Three lower bounds compared for a sextic potential in two dimensions

(a) A particle in two dimensions has H = −∇² + V with V = r⁶/2 + r⁴/4 + r²/4 (ħ²/2m = 1). E₀ is its lowest energy with angular momentum ℓ = 1. Bound E₀ by a solvable potential, by a factorization and by Temple's inequality.
(b) As in (a), with V = r⁶/2 + 9r⁴ + r²/4.

Bounds are rounded outwards (lower ones down, upper ones up). Gaps, percentages and ratios of misses come from the rounded numbers as printed.

(a) Writing ψ = re^(iθ)f(r) makes f a radial function in 4 dimensions, with ∇²f = f″ + 3f′/r and weight r³.

The harmonic potential V₀ = 9r²/4 has levels eₙ = (3/2)(4n + 4). Since
  V − V₀ + 5/4 = r⁶/2 + r⁴/4 − 2r² + 5/4 = (r² − 1)²(r²/2 + 5/4) ≥ 0
min–max gives E₀ ≥ 6 − 5/4 = 19/4.

For real W(r), integrating ‖f′ + Wf‖² by parts gives H = A†A + U, with A = d/dr + W and U = V + div W − W², where div W = W′ + 3W/r (it is enough to treat f that vanish near r = 0). As A†A ≥ 0, E₀ ≥ inf U, and a number lies under U if the difference can be written with no negative term. With W = br³ + ar, U = (1/2 − b²)r⁶ + (1/4 − 2ab)r⁴ + (−a² + 6b + 1/4)r² + 4a, and inf U is largest near a = 1.44 and b = 0.418. For W = 7r³/16 + 23r/16,
  div W = 21r²/8 + 23/4 and W² = 49r⁶/256 + 161r⁴/128 + 529r²/256
  U = 79r⁶/256 − 129r⁴/128 + 207r²/256 + 23/4
  U − 143/25 = 79r⁶/256 − 129r⁴/128 + 207r²/256 + 3/100 = (79/256)r²(r² − 5/3)² + (1/48)(r² − 6/5)² + r²/720 ≥ 0
so E₀ ≥ 143/25 = 5.72.

Let E₁ be the next level in this sector. The harmonic potential V₀ = 4r² has levels eₙ = 2(4n + 4). Since
  V − V₀ + 17/5 = r⁶/2 + r⁴/4 − 15r²/4 + 17/5 = (r² − 3/2)²(r²/2 + 11/32) + (45/32)(r² − 41/30)² ≥ 0
min–max gives E₁ ≥ 16 − 17/5 = 63/5. If E₁ ≥ ρ, then (H − E₀)(H − ρ) ≥ 0, so a state of mean energy η < ρ and variance σ² gives Temple's bounds η − σ²/(ρ − η) ≤ E₀ ≤ η.

For f = (1 + r²)φ with φ = e^(−3r²/2), (H − 6)f = (r⁸/2 + 3r⁶/4 − 17r⁴/2 + 37r²/4 − 2)φ. Averaging over the normalized φ², ⟨rⁿ⁺²⟩/⟨rⁿ⟩ = (n + 4)/6, so ⟨r²⟩ = 2/3, ⟨r⁴⟩ = 2/3, ⟨r⁶⟩ = 8/9, ⟨r⁸⟩ = 40/27, ⟨r¹⁰⟩ = 80/27, ⟨r¹²⟩ = 560/81, ⟨r¹⁴⟩ = 4480/243 and ⟨r¹⁶⟩ = 4480/81. Then
  ‖f‖² = ⟨r⁴ + 2r² + 1⟩ = 2/3 + 4/3 + 1 = 3
  (f, (H − 6)f) = ⟨r¹⁰/2 + 5r⁸/4 − 31r⁶/4 + 3r⁴/4 + 29r²/4 − 2⟩ = 40/27 + 50/27 − 62/9 + 1/2 + 29/6 − 2 = −2/9
  ‖(H − 6)f‖² = ⟨r¹⁶/4 + 3r¹⁴/4 − 127r¹²/16 − 7r¹⁰/2 + 673r⁸/8 − 641r⁶/4 + 1913r⁴/16 − 37r² + 4⟩ = 1120/81 + 1120/81 − 4445/81 − 280/27 + 3365/27 − 1282/9 + 1913/24 − 74/3 + 4 = 785/216
so η = 6 + (−2/9)/3 = 160/27 and σ² = (785/216)/3 − (2/27)² = 7033/5832. Thus E₀ ≥ 160/27 − (7033/5832)/(63/5 − 160/27) > 5.745.

So 5.745 ≤ E₀ ≤ 5.926, a gap of 3.1% of the height above the bottom of the well. Numerically (uncertified) E₀ ≈ 5.8978. On the same scale the lower bounds 4.750, 5.720 and 5.745 miss it by 19%, 3.0% and 2.6%, and the upper by 0.48%. Here Temple's inequality comes 0.1778/0.1528 ≈ 1.2 times closer than the factorization.

(b) The harmonic potential V₀ = 49r²/4 has levels eₙ = (7/2)(4n + 4). Since
  V − V₀ + 4 = r⁶/2 + 9r⁴ − 12r² + 4 = 9(r² − 2/3)² + r⁶/2 ≥ 0
min–max gives E₀ ≥ 14 − 4 = 10.

With W = br² + a, U = r⁶/2 + (9 − b²)r⁴ + (1/4 − 2ab)r² + 5br − a² + 3a/r, and inf U is largest near a = 0.955 and b = 3.19. For W = 19r²/6 + 29/30,
  div W = 95r/6 + 29/(10r) and W² = 361r⁴/36 + 551r²/90 + 841/900
  U = r⁶/2 − 37r⁴/36 − 1057r²/180 + 95r/6 − 841/900 + 29/(10r)
  r(U − 279/25) = r⁷/2 − 37r⁵/36 − 1057r³/180 + 95r²/6 − 2177r/180 + 29/10 = (r − 3/5)²[(r − 4/3)²(r³/2 + 29r²/15 + 1528r/405 + 1417/810) + 4(r − 11/10)² + 203r/14580 + 3847/36450] + 49r⁵/8100 + 4003r⁴/60750 ≥ 0
so E₀ ≥ 279/25 = 11.16.

The harmonic potential V₀ = 16r² has levels eₙ = 4(4n + 4). Since
  V − V₀ + 53/8 = r⁶/2 + 9r⁴ − 63r²/4 + 53/8 = (r² − 1)²(r²/2 + 5/8) + (75/8)(r² − 4/5)² ≥ 0
min–max gives E₁ ≥ 32 − 53/8 = 203/8.

For f = φ = e^(−2r²), (H − 16)f = (r⁶/2 + 9r⁴ − 63r²/4)φ. Averaging over the normalized φ², ⟨rⁿ⁺²⟩/⟨rⁿ⟩ = (n + 4)/8, so ⟨r²⟩ = 1/2, ⟨r⁴⟩ = 3/8, ⟨r⁶⟩ = 3/8, ⟨r⁸⟩ = 15/32, ⟨r¹⁰⟩ = 45/64 and ⟨r¹²⟩ = 315/256. Then
  (f, (H − 16)f) = ⟨r⁶/2 + 9r⁴ − 63r²/4⟩ = 3/16 + 27/8 − 63/8 = −69/16
  ‖(H − 16)f‖² = ⟨r¹²/4 + 9r¹⁰ + 261r⁸/4 − 567r⁶/2 + 3969r⁴/16⟩ = 315/1024 + 405/64 + 3915/128 − 1701/16 + 11907/128 = 24507/1024
so η = 16 − 69/16 = 187/16 and σ² = 24507/1024 − (69/16)² = 5463/1024. Thus E₀ ≥ 187/16 − (5463/1024)/(203/8 − 187/16) = 52783/4672 > 11.29.

So 11.29 ≤ E₀ ≤ 11.69, a gap of 3.5% of the height above the bottom of the well. Numerically (uncertified) E₀ ≈ 11.547. On the same scale the lower bounds 10.00, 11.16 and 11.29 miss it by 13%, 3.4% and 2.2%, and the upper by 1.2%. Here Temple's inequality comes 0.387/0.257 ≈ 1.5 times closer than the factorization.